Band minimum with Rashba spin–orbit coupling, in a hexagonal lattice with plane group p6mm

A spin-½ particle in the infinite plane has H = p² + 0.6 p₁σy − 0.6 p₂σx + V, where p₁ and p₂ are the components of −i∇ along ∇x and across it (on the side of ∇y), and

V = 0.3 C₁ − 0.1 C₂
C₁ = cos x + cos y + cos(x − y)
C₂ = cos 3x + cos 3y + cos(3x − 3y)

The coordinates are the phases bᵢ·r of the cell's reciprocal basis, so ∇² = ∂x² + ∂x∂y + ∂y², with energies in units of ħ²b₁²/2m. Reciprocal vectors G = (h, j) have integer entries, and |G|² = h² + hj + j². Bound its least energy E₁ over all Bloch vectors.

Bounds are rounded outwards (lower ones down, upper ones up), and squared distances are rounded up. Percentages come from the printed numbers.

Term by term V ≥ −(0.3×3 + 0.1×3) = −1.2, and subdividing the cell proves V ≥ v = −0.751. First bound E₀, the least energy of p² + V, whose eigenfunction is positive and so fully symmetric.

function | t = p² | mean square
f₁ = 1 | 0 | 1
f₂ = cos x + cos y + cos(x − y) | 1 | 3/2
f₃ = cos(2x − y) + cos(x − 2y) + cos(x + y) | 3 | 3/2
f₄ = cos 2x + cos 2y + cos(2x − 2y) | 4 | 3/2
f₅ = cos(3x − 2y) + cos(3x − y) + cos(2x − 3y) + cos(2x + y) + cos(x − 3y) + cos(x + 2y) | 7 | 3
f₆ = cos 3x + cos 3y + cos(3x − 3y) | 9 | 3/2
f₇ = cos(4x − 3y) + cos(4x − y) + cos(3x − 4y) + cos(3x + y) + cos(x − 4y) + cos(x + 3y) | 13 | 3
f₈ = cos 4x + cos 4y + cos(4x − 4y) | 16 | 3/2

C₁f₁ = f₂
C₂f₁ = f₆
Vf₁ = 0.3 f₂ − 0.1 f₆
C₁f₂ = (3/2) f₁ + f₂ + f₃ + (1/2) f₄
C₂f₂ = (1/2) f₄ + (1/2) f₅ + (1/2) f₇ + (1/2) f₈
Vf₂ = 0.45 f₁ + 0.3 f₂ + 0.3 f₃ + 0.1 f₄ − 0.05 f₅ − 0.05 f₇ − 0.05 f₈

Orthogonal to f₁ and f₂, p² + V ≥ t + v ≥ 3 − 0.751 = 2.249. So E = −0.102 is a lower bound if the Schur complement of p² + V − E on f₁ and f₂ is nonnegative. Each other function lowers that by at most the product of its couplings over t + v − E, which leaves [[a, b], [b, c]], with
a = 0.102 − 0.015/8.351 ≥ 0.1002
c = 2.103 − 0.135/2.351 − 0.015/3.351 − 0.0075/6.351 − 0.0075/12.351 − 0.00375/15.351 ≥ 2.039
b = 0.45
As a > 0 and ac ≥ b², E₀ ≥ −0.102. From above, f₁ + u f₂ has energy (0.9 u + 1.95 u²)/(1 + 1.5 u²), and u = −0.21 gives E₀ ≤ −0.096. More functions give −0.1005 ≤ E₀ ≤ −0.1004.

Without V the least energy is min [p² − 0.6 |p|] = −0.09, so E₁ ≥ −0.841. Multiplying the minimizing spinor plane wave by that eigenfunction gives E₁ ≤ E₀ − 0.09 ≤ −0.190. Completing squares, H = (p₁ + 0.3σy)² + (p₂ − 0.3σx)² − 0.18 + V. A gauge field, even a matrix one, can't bring the kinetic energy below that of the spinor's modulus, so this diamagnetic inequality gives E₁ ≥ E₀ − 0.18 ≥ −0.281. Or give a share s of p² to the spin terms and the rest to V, and add the two parts' least energies. These rows include the best of s = 0.1, 0.2, …, 0.9:

s | spin part ≥ | lattice part ≥ | E₁ ≥
0.4 | −0.225 | −0.140 | −0.365
0.6 | −0.150 | −0.174 | −0.324
0.8 | −0.113 | −0.238 | −0.351

V's symmetries, with the spin turned to match, and time reversal leave 1/12 of the zone, a triangle with corners Γ = (0, 0), M = (1/2, 0) and K = (1/3, 1/3). Keep 146 spinor waves, and use H ≥ p² − 0.6 |p| − 0.751 on the rest, with |p| ≥ |G| − max |k|, in a Schur complement at energy 0.4, to get a lower matrix. Cut the domain into cells, and let μ be the lower matrix's least eigenvalue at k, which is at most the lowest band there. For any point c, μ − |k − c|² is concave in k, so its least value at the corners bounds the whole cell. With rounded entries, eight triangles give E₁ ≥ −0.214:

corners | μ there | c | squared distance to c | least difference
Γ, (1/4, 0), (1/6, 1/6) | −0.126, −0.201, −0.205 | (0.2, 0.1) | 0.070, 0.008, 0.004 | −0.209
(1/6, 1/6), (1/3, 1/12), (1/4, 1/4) | −0.205, −0.201, −0.203 | (0.23, 0.17) | 0.005, 0.010, 0.009 | −0.212
(1/4, 0), M, (1/6, 1/6) | −0.201, −0.172, −0.205 | (0.27, 0.1) | 0.013, 0.040, 0.009 | −0.214
(1/4, 1/4), (1/3, 1/12), (1/3, 5/24) | −0.203, −0.201, −0.199 | (0.29, 0.17) | 0.005, 0.006, 0.006 | −0.208
(1/4, 1/4), (1/3, 5/24), K | −0.203, −0.199, −0.199 | (0.28, 0.28) | 0.003, 0.005, 0.009 | −0.208
(1/3, 1/12), (5/12, 1/6), (1/3, 5/24) | −0.201, −0.194, −0.199 | (0.34, 0.14) | 0.004, 0.009, 0.005 | −0.205
(1/3, 1/12), M, (5/12, 1/6) | −0.201, −0.172, −0.194 | (0.36, 0.11) | 0.003, 0.017, 0.010 | −0.204
(1/3, 5/24), (5/12, 1/6), K | −0.199, −0.194, −0.199 | (0.34, 0.27) | 0.005, 0.009, 0.004 | −0.204

Ritz's value at about (0.194, 0.194), found by the bisection below, gives E₁ ≤ −0.205636. The slack is the distance to the best upper bound, as a share of E₀ − E₁ ≈ 0.105. Now bisect the worst cell repeatedly, each half keeping its parent's bound if that is better. Here the corner values and distances aren't rounded.

method | E₁ ≥ | slack | time
diamagnetic | −0.281 | 72% | –
sharing, s = 0.6 | −0.324 | 113% | –
one triangle | −0.250 | 42% | 22 ms
eight triangles | −0.2123 | 6.3% | 0.2 s
30 triangles | −0.20588 | 0.23% | 0.9 s
120 triangles | −0.205638 | 0.0019% | 3.8 s

So −0.205638 ≤ E₁ ≤ −0.205636. At Γ the band is at least −0.126, so the minimum isn't there. The spin terms gain between 1.16 and 1.17 times what they do without V. At other couplings:

spin–orbit terms times | E₀ − E₁ | without V | a near-best k
0.5 | [0.025, 0.026] | 0.023 | (0.09, 0.08)
1 | [0.105, 0.106] | 0.090 | (0.19, 0.19)
1.5 | [0.274, 0.275] | 0.203 | (0.33, 0.33)